Exact dimer ground states of a spin-½ chain with two dimers per cell

Each cell n ∈ ℤ has spins aₙ, bₙ, cₙ and dₙ of length ½ (ħ = 1), in that order. With Tₙ = aₙ + bₙ and Uₙ = cₙ + dₙ,

H = D + λV, D = Σₙ [0.5 Tₙ² + Uₙ²], V = Σₙ [dₙ·Tₙ₊₁ + aₙ₊₁·Tₙ].

Singlets on these dimers have energy 0. Bracket the range −λ₋ ≤ λ ≤ λ₊ in which no state is lower.

Bounds are rounded outwards (lower ones down, upper ones up), but values after ≈ are rounded to the nearest. Percentages come from the printed bounds.

If C is a spin, or a sum of spins, outside a dimer of total spin T, and has length at most ℓ, then −r T²/2 ≤ C·T ≤ ℓ T²/2, with r = 1 for ℓ = ½ and ℓ + 1 otherwise, the triplet being the worst case. H ≥ 0 as long as each dimer's term in D pays for its terms in λV.

For λ > 0, the terms of V, grouped by dimer, obey (dₙ₋₁ + aₙ₊₁)·Tₙ ≥ −2 Tₙ²/2, so λ₊ ≥ 1/2. H is also the sum of the translates of

0.4 T₁² + 0.1 T₂² + U₁² + λ[d₁·T₂ + a₂·T₁],

which on a₁…b₂ first turns negative at |λ| = 0.8311 for total spin 0, 0.8291 for 1 and 2.4245 for 2 (and no sooner for any other), so λ₊ ≥ 0.829.

Any state with ⟨λV⟩ < 0 wins once |λ| > ⟨D⟩/|⟨V⟩|. Trial states that gained little or nothing are left out. As a product state that repeats every cell, couple b₁ with a₂ to a singlet, so that ⟨b₁·a₂⟩ = −3/4; likewise c₁ with d₁. Per cell this has ⟨D⟩ = 3/4 and ⟨V⟩ = −3/4, so λ₊ ≤ 1. The best state of a finite run, with singlets elsewhere, gives λ₊ ≤ 0.9945 on c₁…b₄ (total spin 1). Matrix-product states of bond dimension χ give λ₊ ≤ 0.9895/1.0893 ≤ 0.9084 (χ = 4), 0.8900/1.0427 ≤ 0.8536 (χ = 8) and 0.84465/0.99189 ≤ 0.8516 (χ = 16). The shares printed above for a₁…b₂ are rounded, so its optimized bound below is higher. Sharing each term among its copies in a cluster, equally or optimally, gives these lower bounds on λ₊:

best cluster tried of each length | equal shares | optimized | short of 0.8516 by | time
a₁…b₂ | 0.724 | 0.830 | 2.5% | 0.02 s
a₁…c₂ | 0.724 | 0.830 | 2.5% | 0.02 s
c₁…b₃ | 0.697 | 0.836 | 1.8% | 0.03 s
b₁…b₃ | 0.697 | 0.836 | 1.8% | 0.04 s
a₁…b₃ | 0.774 | 0.8419 | 1.1% | 0.1 s
d₁…b₄ | 0.562 | 0.8420 | 1.1% | 0.5 s
c₁…b₄ | 0.747 | 0.8447 | 0.81% | 3 s

So 0.8447 ≤ λ₊ ≤ 0.8516. The lower bound comes from the row c₁…b₄, and the upper from the state with χ = 16, by separate certificates that are not printed.

For λ < 0, the terms of −V, grouped by dimer, obey −(dₙ₋₁ + aₙ₊₁)·Tₙ ≥ −Tₙ²/2, so λ₋ ≥ 1. H is also the sum of the translates of

(1/3) T₁² + (1/6) T₂² + U₁² + λ[d₁·T₂ + a₂·T₁],

which on a₁…b₂ first turns negative at |λ| = 5.8114 for total spin 0, 1.3838 for 1, 1.3907 for 2 and 3.0000 for 3, so λ₋ ≥ 1.383.

As a product state that repeats every cell, couple d₁ + b₂ (spin 1) with c₁ to total spin ½, pointing up, so that, for example, ⟨c₁·d₁⟩ = −1/2, ⟨dᶻ₁⟩ = 1/3 and ⟨cᶻ₁⟩ = −1/6; point a₁ up. Per cell this has ⟨D⟩ = 17/12 and ⟨V⟩ = 5/6, so λ₋ ≤ 17/10 ≈ 1.7000. Finite runs give λ₋ ≤ 1.6159 on c₁…b₃ (total spin 1) and 1.5000 on c₁…b₄ (1). Matrix-product states give λ₋ ≤ 1.22824/0.86930 ≤ 1.413 (χ = 4) and 1.17925/0.83906 ≤ 1.4055 (χ = 8). The shares printed above for a₁…b₂ are rounded, so its optimized bound below is higher. Clusters give these lower bounds on λ₋:

best cluster tried of each length | equal shares | optimized | short of 1.4055 by | time
a₁…b₂ | 1.183 | 1.390 | 1.1% | 0.02 s
a₁…c₂ | 1.183 | 1.390 | 1.1% | 0.02 s
c₁…b₃ | 1.052 | 1.3961 | 0.67% | 0.05 s
b₁…b₃ | 1.052 | 1.3961 | 0.67% | 0.05 s
a₁…b₃ | 1.153 | 1.3990 | 0.46% | 0.1 s
a₁…c₃ | 1.153 | 1.3990 | 0.46% | 0.5 s
c₁…b₄ | 1.167 | 1.4010 | 0.32% | 3 s

So 1.401 ≤ λ₋ ≤ 1.4055. The lower bound comes from the row c₁…b₄, and the upper from the state with χ = 8, by separate certificates that are not printed.